Consistent marginals for a spin-½ Heisenberg strip with two sites, one pentagon and one hexagon per cell

Each cell n ∈ ℤ has spins aₙ and bₙ of length ½ (ħ = 1), and

H = Σₙ [aₙ·bₙ + bₙ·aₙ₊₁ + aₙ·aₙ₊₂].

Bound the ground-state energy per cell, e, by requiring a cluster's density matrix to look translation invariant.

Gaps and percentages come from the printed, rounded numbers, unless stated otherwise.

On the consecutive sites a₁, b₁, a₂, b₂, a₃, b₃ (written a₁…b₃), sharing each term equally among its copies gives

K = (1/3) (a₁·b₁ + a₂·b₂ + a₃·b₃) + (1/2) (b₁·a₂ + b₂·a₃) + a₁·a₃,

whose translates add up to H. The sectors of K begin at −1.213 for total spin 0 (5 multiplets), −1.260 for 1 (9), −0.624 for 2 (5) and 0.75 for 3 (1). So e ≥ −1.260 (bounds are verified and rounded outwards). Averaged over translations, the true state has the same reduced density matrix (marginal) on a₁…b₂ and a₂…b₃, and minimizing ⟨K⟩ under that condition raises the bound to −1.117. To see what matters, each row below requires one more operator to have the same mean on all its copies in the cluster. Each was picked for its gain and simplicity, from up to 13 tried at that step.

operator | copies' means in the previous optimal density matrix | e ≥ | part of the full gain so far | lost if only this row is dropped (from unrounded values)
bₙ·aₙ₊₁ | −0.69, −0.22 | −1.176 | 59% | 50%
aₙ·aₙ₊₁ | −0.12, 0.11 | −1.159 | 71% | 0.5%
aₙ·bₙ₊₁ | 0.16, −0.07 | −1.144 | 81% | 27%
aₙ·bₙ | −0.34, −0.45, −0.28 | −1.119 | 99% | 17%

The multipliers of these conditions add terms that cancel between translates. Rounded, they give the certificate

K′ = 0.16 a₂·b₂ + 0.84 a₃·b₃ + b₂·a₃ + a₁·a₃ + 0.06 a₁·a₂ − 0.06 a₂·a₃ + 0.52 a₁·b₂ − 0.52 a₂·b₃.

The cluster also holds b₁, which this operator leaves free but the sectors count. The sectors of K′ begin at −1.116 for total spin 0, −1.123 for 1, −1.123 for 2 and 0.75 for 3. So e ≥ −1.123. The last row's −1.119 uses the multipliers before rounding, and the full −1.117 uses all the conditions, in separate certificates.

Matrix-product states of bond dimension χ give e ≤ −0.799 (χ = 2), −0.881 (χ = 4), −0.908 (χ = 8), −0.928 (χ = 16) and −0.932 (χ = 32). The best product state found has −0.618, so the correlation energy is about 0.314. The table's three lower bounds impose no condition, equal means for the terms of H, and equal marginals. The gap from the third to −0.932 is given relative to the correlation energy.

best cluster tried of each length | states | no condition | terms of H | marginals | gap | time
a₁…a₃ | 32 | −1.291 | −1.18001 | −1.18001 | 79% | 0.4 s
a₁…b₃ | 64 | −1.260 | −1.161 | −1.117 | 59% | 0.07 s
a₁…a₄ | 128 | −1.154 | −1.117 | −1.098 | 53% | 0.09 s
a₁…b₄ | 256 | −1.132 | −1.105 | −1.098 | 53% | 0.1 s
a₁…a₅ | 512 | −1.070 | −1.019 | −0.997 | 21% | 0.2 s
a₁…b₅ | 1024 | −1.081 | −1.019 | −0.997 | 21% | 0.6 s
a₁…a₆ | 2048 | −1.032 | −0.993 | −0.964 | 10% | 6 s

Hence −0.964 ≤ e ≤ −0.932. The lower bound comes from the marginals on a₁…a₆, by a separate certificate that is not printed. On a₁…a₆, operators outside H close 48% of the gap left at −0.993.

uncertified mean | optimum on 6 spins | on 11 | trial state
aₙ·bₙ | −0.330 | −0.336 | −0.472
bₙ·aₙ₊₁ | −0.281 | −0.336 | −0.217
aₙ·aₙ₊₂ | −0.506 | −0.292 | −0.244
aₙ·aₙ₊₁ | 0.020 | 0.054 | 0.058
aₙ·bₙ₊₁ | 0.129 | 0.086 | 0.015

The optimum has entropy 1.65 bits on a₁…b₃ but 2.76 on a₁…b₂, a drop that no translation-invariant state can have. On a₁…a₆ the drop is 0.55 bits.